Which occupied and virtual blocks of T1 and T2 matter: the π electrons of uracil with its O1–C2 bond stretched to 1.40 Å

Uracil (C₄H₄N₂O₂, SMILES O=c1cc[nH]c(=O)[nH]1, with its heavy atoms numbered from the left), with its O1–C2 bond stretched from 1.21 to 1.40 Å. Bond lengths in Å: C3–C4 1.34; C6–O7 1.20. We keep 10 electrons in 8 localized RHF/6-31G orbitals, and freeze the other 48. Filled in the mean field: 1 = p(N5), 2 = p(N8), 3 = π(C6–O7), 4 = π(C3–C4), 5 = π(O1–C2). Empty: 6 = π*(O1–C2), 7 = π*(C3–C4), 8 = π*(C6–O7).

H = Σ h_pq E_pq + ½ Σ (pq|rs)(E_pq E_rs − δ_qr E_ps), where E_pq = a_p†a_q + b_p†b_q, and a and b annihilate up and down electrons. Our bounds are for this finite model, defined by these rounded integrals, with h_pq = h_qp, (pq|rs) = (qp|rs) = (rs|pq) and all others zero. Repulsion integrals under 15 were replaced by their mean field. All energies are in millihartree.
h11 = −2889, h22 = −2985, h33 = −2723, h44 = −2552, h55 = −2460, h66 = −2393, h77 = −2244, h88 = −2534, h12 = −68, h13 = −71, h14 = −79, h15 = 22, h16 = −15, h17 = −82, h18 = −22, h23 = −72, h24 = −71, h25 = −53, h26 = −26, h27 = 26, h28 = −11, h34 = 17, h35 = 6, h36 = 17, h37 = 17, h38 = −162, h45 = −95, h46 = 104, h47 = 19, h48 = 27, h56 = 139, h57 = 1, h58 = −15, h67 = 18, h68 = 8, h78 = 6
(11|11) = 581, (11|22) = 227, (11|33) = 252, (11|44) = 255, (11|55) = 142, (11|66) = 187, (11|77) = 326, (11|88) = 335, (22|22) = 575, (22|33) = 252, (22|44) = 216, (22|55) = 234, (22|66) = 339, (22|77) = 204, (22|88) = 340, (33|33) = 616, (33|44) = 150, (33|55) = 126, (33|66) = 159, (33|77) = 161, (33|88) = 479, (44|44) = 435, (44|55) = 206, (44|66) = 285, (44|77) = 430, (44|88) = 189, (55|55) = 604, (55|66) = 425, (55|77) = 183, (55|88) = 151, (66|66) = 503, (66|77) = 246, (66|88) = 204, (77|77) = 484, (77|88) = 207, (88|88) = 516
(17|17) = 45, (18|18) = 44, (26|26) = 49, (28|28) = 48, (38|38) = 130, (46|46) = 34, (47|47) = 118, (56|56) = 113
(11|16) = −31, (11|17) = 89, (11|18) = −81, (11|28) = 27, (11|38) = 48, (11|47) = −54, (11|56) = −25, (11|57) = 20, (11|78) = −37, (22|18) = 27, (22|26) = 85, (22|27) = −26, (22|28) = −83, (22|38) = 50, (22|45) = 16, (22|46) = −31, (22|56) = −48, (22|68) = −38, (33|12) = 17, (33|17) = 26, (33|18) = 54, (33|26) = 27, (33|28) = 56, (33|36) = −17, (33|37) = −17, (33|38) = −113, (33|48) = −23, (33|56) = −17, (44|17) = −45, (44|18) = −17, (44|26) = −21, (44|38) = 24, (44|46) = 43, (44|47) = 27, (44|48) = 20, (44|56) = −43, (44|67) = 29, (55|16) = 23, (55|24) = 16, (55|26) = −46, (55|28) = −23, (55|38) = 15, (55|45) = 15, (55|46) = −43, (55|47) = 31, (55|56) = 126, (55|57) = −41, (55|58) = 15, (66|14) = −15, (66|16) = 25, (66|24) = 24, (66|25) = 17, (66|26) = −46, (66|28) = −40, (66|38) = 26, (66|45) = 31, (66|46) = −59, (66|47) = 49, (66|56) = −36, (66|57) = −17, (77|14) = 21, (77|17) = −39, (77|18) = −34, (77|27) = 17, (77|38) = 27, (77|45) = −22, (77|46) = 49, (77|47) = −33, (77|48) = 16, (77|56) = −34, (77|57) = 24, (77|67) = 18, (88|12) = 20, (88|13) = 17, (88|17) = 39, (88|18) = 47, (88|23) = 18, (88|26) = 41, (88|28) = 48, (88|38) = 24, (88|48) = −26, (88|56) = −25
(13|38) = 25, (14|47) = −30, (17|18) = −20, (23|38) = 25, (25|56) = −20, (26|28) = −20, (47|57) = −16, (47|67) = 29, (56|57) = −17

We want the energy E of the lowest singlet to within 1, using only some blocks of the three-index conditions. A block takes each factor from one class of the mean field's orbitals: occupied (o), {1,2,3,4,5}; virtual (v), {6,7,8}. The variational 2-RDM (two-electron reduced density matrix) lower bound, or bootstrap, is a semidefinite program. Its unknowns are the one- and two-body moments (expectation values), and it minimizes ⟨H⟩ under conditions that the true state meets. The moments that it finds, the minimizer, need not be those of any state. They can be taken real, and averaged over spin rotations. We start with the sum rules ⟨N⟩ = 10, ⟨E_pq N⟩ = 10⟨E_pq⟩ and ⟨S²⟩ = 0, and with ⟨O†O⟩ ≥ 0 for every O that removes two electrons (the P condition), adds two (Q) or moves one (G). At each step we try further conditions, shortlist them, and from that list keep the cheapest that meets the target, or else the cheapest that gains at least three quarters as much as the best. A new block can be a matrix of its own, or share one with other blocks, which adds the entries between them. If it joins the last matrix that we kept, we count only the rise in cost.

For orbital 1, say, α1 = a1†a1, β1 = b1†b1, α1′ = 1 − α1, n1 = E11, m1 = 2 − n1, S1 is its spin, and z1 and d1 project on zero and double occupation. A configuration lists the number of electrons in each orbital. The upper bound comes from a trial state, here the lowest singlet eigenvector, at −16232.94. Its main configurations, with their weights rounded down, are 22222000 90.6%, 22202020 2.6%, 22220200 2.0%, 22022002 1.6%, 22221100 0.65%, 22211020 0.32%. Numbers are computed in floating point unless they are called proved. Proved bounds are rounded outwards. Unproved energies and gains can be off by 1 in their last digit, as we round them so that they add up. Working uses the printed numbers, an expectation value given without working uses the unrounded moments, and a 0 may be a small number rounded.

Step 1. P, Q and G give −16241.98, which leaves a gap of 9.04. We show a few of the moments, rounded, in units of 10⁻⁴. We mostly pick ones that differ a lot from the trial state's, or that a test below depends on.
moment | meaning | trial state | minimizer
z2 | p(N8) empty | 36 | 87
m2n8 | holes in p(N8) times electrons in π*(C6–O7) | 73 | 322
n6n7 | electrons in π*(O1–C2) times electrons in π*(C3–C4) | 78 | 449
n7n8 | electrons in π*(C3–C4) times electrons in π*(C6–O7) | 43 | 387
E81² | a pair from p(N5) to π*(C6–O7) | −650 | −1117
E82² | a pair from p(N8) to π*(C6–O7) | −695 | −1173
E82n6 | an electron from p(N8) to π*(C6–O7), times electrons in π*(O1–C2) | 29 | 183
Against the trial state, the minimizer changes the terms of H that move no electrons by +24.3. Among the others, it saves most on moving a pair from p(N8) to π*(C6–O7) (−2.3), then a pair from π(C3–C4) to π*(O1–C2) (−2.3), then an electron from π(C3–C4) to π*(O1–C2) (−2.1).
With K = n6 + n7 + n8 electrons excited, ⟨K(K − 1)⟩/⟨K⟩ would be 1 for double excitations alone. It is 1.03 in the trial state and 1.89 in the minimizer, whose excitations come in larger bunches.

To find the numbered tests, we scan thousands of simple three-index inequalities at the minimizer, and pick a few that it breaks, favouring short ones with a large estimated gain.

Erdahl's T2 condition is ⟨O†O + OO†⟩ ≥ 0 for any sum O of products of a creator followed by two annihilators. The three-body terms cancel.
(1) This tests the amplitude for moving an electron from p(N8) to π*(C6–O7) with the T2 operators u = b2†a2a6, v = b5†a2a5 and w = b8†a2a6, writing (u,v) for ⟨u†v + vu†⟩.
(u,u) = ⟨α2β2′α6 + α2′β2α6′⟩ = ⟨½ m2 − z2 + ⅔ S2·S6⟩ = ½(193) − 87 + ⅔(−10) ≈ 2.8
(v,v) = ⟨α2α5β5′ + α2′α5′β5⟩ = ⟨½ m5 − z5 + ⅔ S2·S5⟩ = ½(724) − 271 + ⅔(1) ≈ 92
(w,w) = ⟨α2α6β8′ + α2′α6′β8⟩ = ⟨½ n6 − ¼ m2n6 + ¼ m2n8 − ¼ n6n8 + ⅓ S2·S6 + ⅓ S2·S8 + ⅓ S6·S8⟩ = ½(800) − ¼(321) + ¼(322) − ¼(364) + ⅓(−10) + ⅓(−6) + ⅓(3) ≈ 305
(u,v) = ⟨−a6†b5†b2a5⟩ = ⟨⅙ E62m5 − ⅓ E65E52⟩ = ⅙(−47) − ⅓(19) ≈ −14.2
(u,w) = ⟨b8†b2α2′ − b8†b2α6⟩ = ⟨½ E82m2 − ⅓ E82n6 − ⅙ E62E86⟩ = ½(−17) − ⅓(183) − ⅙(−79) ≈ −56
(v,w) = ⟨−a5†b8†b5a6⟩ = ⟨⅙ E86m5 − ⅓ E85E56⟩ = ⅙(40) − ⅓(36) ≈ −5.3
For O = 6u + v + w, (O,O) = 36(2.8) + 92 + 305 + 12(−14.2) + 12(−56) + 2(−5.3) ≈ −355, which is impossible. The trial state gives 260.

T1 is like T2, but for products of three annihilators.
(2) This tests the amplitude for moving a pair from π(C6–O7) to π*(C6–O7) with the T1 operators u = a2a8b8, v = a2a3b3 and w = a1b1a2.
(u,u) = ⟨α2α8β8 + α2′α8′β8′⟩ = ⟨½ m2 + d8 − ½ m2n8⟩ = ½(193) + 254 − ½(322) = 189.5
(v,v) = ⟨α2α3β3 + α2′α3′β3′⟩ = ⟨1 − ½ m2 − m3 + z3 + ½ m2m3⟩ = 10000 − ½(193) − 412 + 187 + ½(90) = 9723.5
(w,w) = ⟨α1β1α2 + α1′β1′α2′⟩ = ⟨1 − m1 − ½ m2 + z1 + ½ m1m2⟩ = 10000 − 177 − ½(193) + 76 + ½(106) = 9855.5
(u,v) = ⟨a8†b8†b3a3⟩ = ⟨½ E83²⟩ = ½(−2663) = −1331.5
(u,w) = ⟨a8†b8†b1a1⟩ = ⟨½ E81²⟩ = ½(−1117) = −558.5
(v,w) = ⟨a3†b3†b1a1⟩ = ⟨½ E31²⟩ = ½(148) = 74
For O = 15u + 2v + w, (O,O) = 225(189.5) + 4(9723.5) + 9855.5 + 60(−1331.5) + 30(−558.5) + 4(74) = −4962, which is impossible. The trial state gives 7348.

A condition's cost is its number of Lagrange multipliers: one for an equation or inequality, and r(r + 1)/2 for each spin block with r rows, which makes 6304 for P, Q and G. Its least eigenvalue is that of its matrix at the current minimizer, in the moments' units, with a row for each distinct product of operators. Its gain is the rise in the bound when we add it and solve again.
condition | cost | least eigenvalue | gain
T1 on ooo | 875 | 9095 | 0.00
T1 on oov | 3315 | −22 | 0.17
T1 on ovv | 1155 | −18 | 0.06
T1 on vvv | 37 | 9096 | 0.00
T2 on o†oo | 9150 | −23 | 0.06
T2 on o†ov | 14175 | −32 | 0.44
T2 on o†vv | 1155 | 9086 | 0.00
T2 on v†oo | 3315 | 9092 | 0.00
T2 on v†ov | 5130 | −30 | 0.21
T2 on v†vv | 423 | −23 | 0.03
We keep T2 on o†ov, and the gap falls to 8.60.

Step 2.
moment | meaning | trial state | minimizer
d6 | π*(O1–C2) doubly occupied | 237 | 312
m2n6 | holes in p(N8) times electrons in π*(O1–C2) | 87 | 307
n6n8 | electrons in π*(O1–C2) times electrons in π*(C6–O7) | 34 | 388
n7n8 | electrons in π*(C3–C4) times electrons in π*(C6–O7) | 43 | 375
E64² | a pair from π(C3–C4) to π*(O1–C2) | −517 | −1198
⟨K(K − 1)⟩/⟨K⟩ is 1.88, against 1.03 in the trial state.

(3) This tests the amplitude for moving a pair from π(O1–C2) to π*(O1–C2) with the T1 operators u = a2a6b6, v = a2a5b5 and w = a2a4b4.
(u,u) = ⟨α2α6β6 + α2′α6′β6′⟩ = ⟨½ m2 + d6 − ½ m2n6⟩ = 251
(v,v) = ⟨α2α5β5 + α2′α5′β5′⟩ = ⟨1 − ½ m2 − m5 + z5 + ½ m2m5⟩ = 9503
(w,w) = ⟨α2α4β4 + α2′α4′β4′⟩ = ⟨1 − ½ m2 − m4 + z4 + ½ m2m4⟩ = 9544
(u,v) = ⟨a6†b6†b5a5⟩ = ⟨½ E65²⟩ = −1492
(u,w) = ⟨a6†b6†b4a4⟩ = ⟨½ E64²⟩ = −599
(v,w) = ⟨a5†b5†b4a4⟩ = ⟨½ E54²⟩ = 107
For O = 19u + 3v + w, (O,O) = 361(251) + 9(9503) + 9544 + 114(−1492) + 38(−599) + 6(107) = −6526, which is impossible. The trial state gives 8364.

(4) This tests the amplitude for moving an electron from π*(O1–C2) to π*(C3–C4) with the T2 operators u = b6†a6a7, v = b7†a6a7 and w = b6†a4a7.
(u,u) = ⟨α6β6′α7 + α6′β6α7′⟩ = ⟨½ n6 − d6 + ⅔ S6·S7⟩ = ½(784) − 312 + ⅔(−34) ≈ 57
(v,v) = ⟨α6α7β7′ + α6′α7′β7⟩ = ⟨½ n7 − d7 + ⅔ S6·S7⟩ = ½(921) − 398 + ⅔(−34) ≈ 40
(w,w) = ⟨α4β6′α7 + α4′β6α7′⟩ = ⟨½ n7 + ¼ m4n6 − ¼ m4n7 − ¼ n6n7 + ⅓ S4·S6 + ⅓ S4·S7 + ⅓ S6·S7⟩ = ½(921) + ¼(440) − ¼(1456) − ¼(414) + ⅓(−16) + ⅓(−10) + ⅓(−34) = 83
(u,v) = ⟨b7†b6 − b7†b6α6 − b7†b6α7⟩ = ⟨½ E76 − ½ E76n7 − ½ n6E76⟩ = ½(−286) − ½(−87) − ½(−103) = −48
(u,w) = ⟨−a6†a4β6 + a6†a4α7⟩ = ⟨−½ E64n6 + ⅙ E64n7 − ⅙ E74E67⟩ = −½(26) + ⅙(−158) − ⅙(52) = −48
(v,w) = ⟨−a6†b6†b7a4⟩ = ⟨−½ E64E67⟩ = −½(16) = −8
For O = 2u + 2v + w, (O,O) = 4(57) + 4(40) + 83 + 8(−48) + 4(−48) + 4(−8) = −137, which is impossible. The trial state gives 98.

From here on we list a block on its own only if its least eigenvalue is negative, and among the six lowest for single blocks. We try only a few shared matrices: up to five that add a block to the last matrix that we kept and, from step 3, up to two that pair new blocks of the other type, T1 or T2. Where there are more to choose from, we compare their least eigenvalues, and favour low ones. We solve with 14 conditions, and list 10.
condition | cost | least eigenvalue | gain
T1 on oov | 3315 | −15 | 0.11
T1 on ovv | 1155 | −15 | 0.04
T2 on o†oo | 9150 | −2.3 | 0.00
T2 on v†ov | 5130 | −28 | 0.13
T2 on v†vv | 423 | −40 | 0.09
T2 on o†ov and o†oo in one matrix | 31650 | −32 | 1.18
T2 on o†ov and o†vv in one matrix | 9030 | −14 | 0.12
T2 on o†ov and v†oo in one matrix | 16815 | −27 | 0.66
T2 on o†ov and v†ov in one matrix | 22005 | −43 | 2.28
T2 on o†ov and v†vv in one matrix | 5148 | −45 | 0.71
We keep T2 on o†ov and v†ov in one matrix, and the gap falls to 6.32.

Step 3.
moment | meaning | trial state | minimizer
m4n8 | holes in π(C3–C4) times electrons in π*(C6–O7) | 34 | 238
n6n8 | electrons in π*(O1–C2) times electrons in π*(C6–O7) | 34 | 309
n7n8 | electrons in π*(C3–C4) times electrons in π*(C6–O7) | 43 | 268
E62² | a pair from p(N8) to π*(O1–C2) | −768 | −1102
E64² | a pair from π(C3–C4) to π*(O1–C2) | −517 | −977
⟨K(K − 1)⟩/⟨K⟩ is 1.61, against 1.03 in the trial state.

We solve with 14 conditions, and list 9.
condition | cost | least eigenvalue | gain
T1 on oov | 3315 | −2.6 | 0.00
T1 on ovv | 1155 | −11 | 0.04
T2 on v†vv | 423 | −1.8 | 0.00
T2 on o†ov, v†ov and o†oo in one matrix | 45150 | −24 | 2.22
T2 on o†ov, v†ov and o†vv in one matrix | 13755 | −29 | 0.66
T2 on o†ov, v†ov and v†oo in one matrix | 24915 | −33 | 1.47
T2 on o†ov, v†ov and v†vv in one matrix | 7983 | −23 | 1.14
T1 on ooo and ovv in one matrix | 3980 | −46 | 1.34
T1 on oov and vvv in one matrix | 3982 | −33 | 0.28
We keep T2 on o†ov, v†ov and o†oo in one matrix, and the gap falls to 4.10.

Step 4.
moment | meaning | trial state | minimizer
m4n6 | holes in π(C3–C4) times electrons in π*(O1–C2) | 84 | 275
m4n8 | holes in π(C3–C4) times electrons in π*(C6–O7) | 34 | 195
n7n8 | electrons in π*(C3–C4) times electrons in π*(C6–O7) | 43 | 230
E64 | an electron from π(C3–C4) to π*(O1–C2) | 157 | 194
E64² | a pair from π(C3–C4) to π*(O1–C2) | −517 | −910
Against the trial state, the minimizer changes the terms of H that move no electrons by +12.6. Among the others, it saves most on moving a pair from π(C3–C4) to π*(O1–C2) (−1.3), then an electron from π(C3–C4) to π*(O1–C2) (−1.2), then an electron from p(N8) to π*(O1–C2) (−1.1).
⟨K(K − 1)⟩/⟨K⟩ is 1.44, against 1.03 in the trial state.

We solve with 12 conditions, and list 8.
condition | cost | least eigenvalue | gain
T1 on oov | 3315 | −0.44 | 0.00
T1 on ovv | 1155 | −5.1 | 0.01
T2 on v†vv | 423 | −3.1 | 0.00
T2 on o†ov, v†ov, o†oo and o†vv in one matrix | 20130 | −59 | 2.02
T2 on o†ov, v†ov, o†oo and v†oo in one matrix | 35790 | −24 | 1.32
T2 on o†ov, v†ov, o†oo and v†vv in one matrix | 11808 | −17 | 1.01
T1 on ooo and ovv in one matrix | 3980 | −24 | 0.49
T1 on oov and vvv in one matrix | 3982 | −20 | 0.13
We keep T2 on o†ov, v†ov, o†oo and o†vv in one matrix, and the gap falls to 2.08.

Step 5.
moment | meaning | trial state | minimizer
n6 | electrons in π*(O1–C2) | 596 | 658
n7 | electrons in π*(C3–C4) | 749 | 820
m5n6 | holes in π(O1–C2) times electrons in π*(O1–C2) | 981 | 1026
m5n7 | holes in π(O1–C2) times electrons in π*(C3–C4) | 185 | 222
E64 | an electron from π(C3–C4) to π*(O1–C2) | 157 | 153

(5) This tests the amplitude for moving an electron from π(C3–C4) to π*(C3–C4) with the T1 operators u = a5a6a7, v = a4a5a6 and w = a5a7a8.
(u,u) = ⟨α5α6α7 + α5′α6′α7′⟩ = ⟨½ m5 − ¼ m5n6 − ¼ m5n7 + ¼ n6n7 + ⅓ S5·S6 + ⅓ S5·S7 + ⅓ S6·S7⟩ = 1
(v,v) = ⟨α4α5α6 + α4′α5′α6′⟩ = ⟨½ n6 + ¼ m4m5 − ¼ m4n6 − ¼ m5n6 + ⅓ S4·S5 + ⅓ S4·S6 + ⅓ S5·S6⟩ = 31
(w,w) = ⟨α5α7α8 + α5′α7′α8′⟩ = ⟨½ m5 − ¼ m5n7 − ¼ m5n8 + ¼ n7n8 + ⅓ S5·S7 + ⅓ S5·S8 + ⅓ S7·S8⟩ = 269
(u,v) = ⟨−a7†a4α5′ + a7†a4α6⟩ = ⟨−⅙ E74m5 + ⅙ E74n6 − ⅙ E75E54 − ⅙ E64E76⟩ = −10
(u,w) = ⟨a8†a6α5′ − a8†a6α7⟩ = ⟨⅙ E86m5 − ⅙ E86n7 + ⅙ E85E56 + ⅙ E76E87⟩ = 17
(v,w) = ⟨−a7†a8†a6a4⟩ = ⟨−⅙ E74E86 + ⅙ E84E76⟩ = 5
For O = 12u + 4v − w, (O,O) = 144(1) + 16(31) + 269 + 96(−10) − 24(17) − 8(5) = −499, which is impossible. The trial state gives 544.

We solve with 10 conditions, and list 5.
condition | cost | least eigenvalue | gain
T1 on ovv | 1155 | −3.1 | 0.02
T2 on o†ov, v†ov, o†oo, o†vv and v†oo in one matrix | 39615 | −9.8 | 0.60
T2 on o†ov, v†ov, o†oo, o†vv and v†vv in one matrix | 13158 | −11 | 0.92
T1 on oov and ovv in one matrix | 8295 | −7.5 | 0.15
T1 on ovv and vvv in one matrix | 1567 | −4.0 | 0.03
We keep T2 on o†ov, v†ov, o†oo, o†vv and v†vv in one matrix, and the gap falls to 1.16.

Step 6.
moment | meaning | trial state | minimizer
m1 | holes in p(N5) | 68 | 87
n6 | electrons in π*(O1–C2) | 596 | 630
n7 | electrons in π*(C3–C4) | 749 | 783
E71² | a pair from p(N5) to π*(C3–C4) | −640 | −712
E81² | a pair from p(N5) to π*(C6–O7) | −650 | −728

We solve with 8 conditions, and list 4.
condition | cost | least eigenvalue | gain
T1 on ovv | 1155 | −1.3 | 0.00
T2 on o†ov, v†ov, o†oo, o†vv, v†vv and v†oo in one matrix | 41910 | −3.8 | 0.85
T1 on ooo and ovv in one matrix | 3980 | −3.7 | 0.10
T1 on oov and ovv in one matrix | 8295 | −2.5 | 0.01
The last addition has cut the gain of T1 on oov and ovv in one matrix from 0.15 to 0.01. We keep T2 on o†ov, v†ov, o†oo, o†vv, v†vv and v†oo in one matrix, and the gap falls to 0.31.

T2′ extends T2 by letting each of its two squares add its own single annihilators, on any of the same orbitals, to O.
These six additions cost 156528, and meet the target. For comparison, P, Q and G would leave 3.75 with all of T1 at a cost of 15792, or 0.31 with all of T2′ at a cost of 164856.

For the conditions that we kept, the Lagrange multipliers write H as a constant plus terms with nonnegative expectation values (a sum-of-squares certificate, too long to print). Rounding them and the trial state, checking in exact arithmetic and rounding the result outwards proves −16233.25 ≤ E ≤ −16232.93.
Evaluating the certificate in the trial state shows where the remaining gap is, rounded so as to add up: 0.01 in P, 0.03 in Q, 0.01 in G and 0.26 in T2 on o†ov, v†ov, o†oo, o†vv, v†vv and v†oo in one matrix.